Weighted clusters for the spin-1/2 Heisenberg model on a 4/13-depleted square lattice, J = (0.3, 1, 0.6)

Spins 1/2 sit on an infinite square lattice with 4/13 of its sites removed. Its 2D cell has nine sites (A, B1 to B4, C1 to C4), and C1(−1,0) is C1 shifted by (−1,0) cells. Each cell's twelve bonds form three symmetry classes:
class 1, J₁ = 0.3: B1–C4, B2–C1, B3–C3, B4–C2 (making dimers)
class 2, J₂ = 1: A–C1(−1,0), A–C2, A–C3(0,−1), A–C4(−1,−1) (making four-arm stars)
class 3, J₃ = 0.6: B1–B2, B1–B3, B2–B4, B3–B4 (making squares)
H = Σ J Sᵢ·Sⱼ counts each bond once, with ħ = 1. Bound the ground-state energy per site, e.

Bounds are rounded outwards (lower ones down, upper ones up). Unless stated otherwise, gaps and percentages come from the printed numbers.

Let c₁, c₂, c₃ be the means of ⟨S·S⟩ over each class. Then e = (2/15)c₁ + (4/9)c₂ + (4/15)c₃. Adding angular momenta shows c₁ + 2c₃ ≥ −5/4 on a three-arm star (B1, B2, B3, C4) and 4c₂ ≥ −3/2 on a four-arm star (A, C2, C1(−1,0), C3(0,−1), C4(−1,−1)). Multiplying by 2/15 and 1/9 and summing gives e ≥ −0.3334.

Any state bounds e from above. These repeat a unit along the given cell vectors, perhaps with commuting or disjoint gates on top, so that interval arithmetic can evaluate them on the infinite lattice.
optimized unit | repeated by | e ≤
18 unentangled spins | (1,1) (1,−1) | −0.2111
18 spins with 24 commuting gates exp(−iθSᶻSᶻ), one a bond, in local axes | (1,1) (1,−1) | −0.3010
one 14-site and one 4-site cluster | (1,1) (1,−1) | −0.3100
one 14-site and one 4-site cluster joined by three 4-site and one 3-site gate | (1,1) (1,−1) | −0.3144

For Anderson's cluster bound, spread one cell's total couplings, 1.2 for c₁, 4 for c₂ and 2.4 for c₃, over the matching terms in a cluster, to make an operator W. Averaged over its symmetry copies, ⟨W⟩ = 9e in the ground state, so e ≥ λ/9 for its lowest eigenvalue λ. The weights can be tuned, and other terms added with weights that cancel over equivalent places, since neither changes that average. These are five of 46 clusters tried with tuned weights, each the best trade-off of bound and simplicity in its size range, except V, picked as a weaker contrast:
I, C1 with its two neighbours and three further sites: C1, A(1,0), B2, B1, C2(1,0), B4
II, C1 with its two neighbours and five further sites: C1, A(1,0), B2, B1, C2(1,0), C4(0,−1), B4, C3(1,−1)
III, C1 with its two neighbours and eight further sites: C1, A(1,0), B2, B1, C2(1,0), C4(0,−1), B4, C3(1,−1), B3, C2, C4
IV, a class-1 bond with its three neighbours and eight further sites: B1, C4, B3, A(1,1), B2, B4, C1, C1(0,1), C3(1,0), C3, C2(1,1), A(1,0), B2(0,1)
V, A with its four neighbours and eight further sites: A, C2, C1(−1,0), C3(0,−1), C4(−1,−1), B4, B2(−1,0), B3(0,−1), B1(−1,−1), B2, B1(−1,0), B4(0,−1), B3(−1,−1)

The table has certified lower bounds on e, with the number of free weights in brackets. The gap is from a row's best bound to the best trial state's energy, relative to that energy's magnitude, 0.3144.
cluster | sites | bonds by class | equal weights | tuned weights | added pair terms | added four-site terms | gap | seconds
I | 6 | 1+2+2 | −0.3788 | −0.3775 (2) | none free | none free | 20% | <0.1
II | 8 | 1+4+2 | −0.3286 | −0.3278 (4) | −0.3253 (8) | −0.3252 (18) | 3.4% | 0.1
III | 11 | 3+4+4 | −0.3259 | −0.3237 (8) | −0.3208 (20) | not run | 2.0% | 0.5
IV | 13 | 4+5+4 | −0.3599 | −0.3231 (10) | −0.3200 (33) | not run | 1.8% | 8
V | 13 | 4+4+4 | −0.3771 | none free | none free | not run | 20% | 0.4
On IV, tuned weights close 81% of the gap from −0.3599 and added pair terms 6.8%. The 11 sites of III beat the 13 of V by 0.0563.

Number the sites of III from 1 to 11. Each row's terms share its weight evenly.
for | terms | equal weight | mean in a ground state of that W | tuned weight
c₁ | 1–3 | 0.4 | −0.374 | 0.73
c₁ | 4–11 | 0.4 | −0.382 | 0.24
c₁ | 7–10 | 0.4 | −0.382 | 0.23
c₂ | 1–2 | 1 | −0.340 | 1.15
c₂ | 2–5 | 1 | −0.382 | 0.95
c₂ | 2–6 | 1 | −0.382 | 0.95
c₂ | 2–8 | 1 | −0.382 | 0.95
c₃ | 3–4 | 0.6 | −0.384 | 0.88
c₃ | 3–7 | 0.6 | −0.384 | 0.87
c₃ | 4–9 | 0.6 | −0.441 | 0.33
c₃ | 7–9 | 0.6 | −0.441 | 0.32
Equal weights let c₂ be −0.382 on 2–6 but −0.340 on the equivalent 1–2. Tuning gives these two terms the weights 0.95 and 1.2, and both means become −0.371 in a mixture of the tuned W's lowest states. For total Sᶻ = 1/2, 3/2, 5/2, 7/2, 9/2, W's lowest levels are −2.9129, −2.8767, −2.7932, −2.3125, −0.6487, and no other sector goes below the least of them. With these rounded weights, interval Cholesky factorization proves W ≥ −2.9129, so e ≥ −0.3237.

That optimum still tells apart operators that the lattice makes equivalent. Added terms equalize the sets (a), (b) and (c) in turn, each the best of up to four tried, using six of the twelve further free weights.
set | added terms | mean just before its turn | weight
(a) | S·S on 1–5 | 0.231 | −0.45
(a) | S·S on 1–6 | 0.231 | −0.45
(a) | S·S on 5–8 | 0.250 | 0.45
(a) | S·S on 6–8 | 0.250 | 0.45
(b) | S·S on 1–8 | 0.222 | −0.45
(b) | S·S on 5–6 | 0.250 | 0.45
(c) | S·S on 1–4 | 0.201 | −0.13
(c) | S·S on 3–10 | 0.200 | −0.13
(c) | S·S on 9–11 | 0.215 | 0.26
The eleven earlier weights are now 0.81, 0.31, 0.08, 1.12, 0.96, 0.96, 0.96, 1.04, 0.82, 0.39, 0.15. With this rounding, W ≥ −2.8921, so e ≥ −0.3214, a gain of 0.0023. With unrounded weights, the three steps bring 43%, 45% and 12% of the gain. The table's −0.3208 comes from a separate certificate, with all 20 free weights tuned to seven decimals.

The best lower bound is the table's entry for IV with added pair terms, whose certificate isn't printed. So −0.3200 ≤ e ≤ −0.3144, which is 0.1033 to 0.1089 below the unentangled state's −0.2111. Quantum Monte Carlo on 900 sites at temperature 1/40 gives an uncertified −0.3155 ± 0.0001, 80% of the way from the lower bound to the upper.
uncertified mean | optimum of cluster IV | best trial state | difference × coefficient in e
c₁ | −0.2924 | −0.2209 | 0.0095
c₂ | −0.3703 | −0.3697 | 0.0003
c₃ | −0.4366 | −0.4528 | −0.0043
The last column adds up to 0.0055, which differs from cluster IV's gap of 0.0056 owing to rounding.

Retuning cluster IV, without added terms, at other values of J₃ gives these bounds, beside its uncertified means:
J₃ | e ≥ | c₁ | c₂ | c₃
0 | −0.2362 | −0.59 | −0.36 | −0.003
0.2 | −0.2554 | −0.50 | −0.36 | −0.31
0.4 | −0.2868 | −0.41 | −0.37 | −0.39
0.8 | −0.3624 | −0.27 | −0.37 | −0.45
1 | −0.4033 | −0.22 | −0.37 | −0.47
1.4 | −0.4881 | −0.16 | −0.37 | −0.48
Used as a trial state at another J₃, the original ground state has energy e + ((4/9)c₃)(J₃ − 0.6), which can't be below that row's bound. Since e ≤ −0.3144, J₃ = 1.4 gives c₃ ≥ (−0.4881 + 0.3144)/(16/45) ≥ −0.489 and J₃ = 0.2 gives c₃ ≤ (−0.2554 + 0.3144)/(−8/45) ≤ −0.331.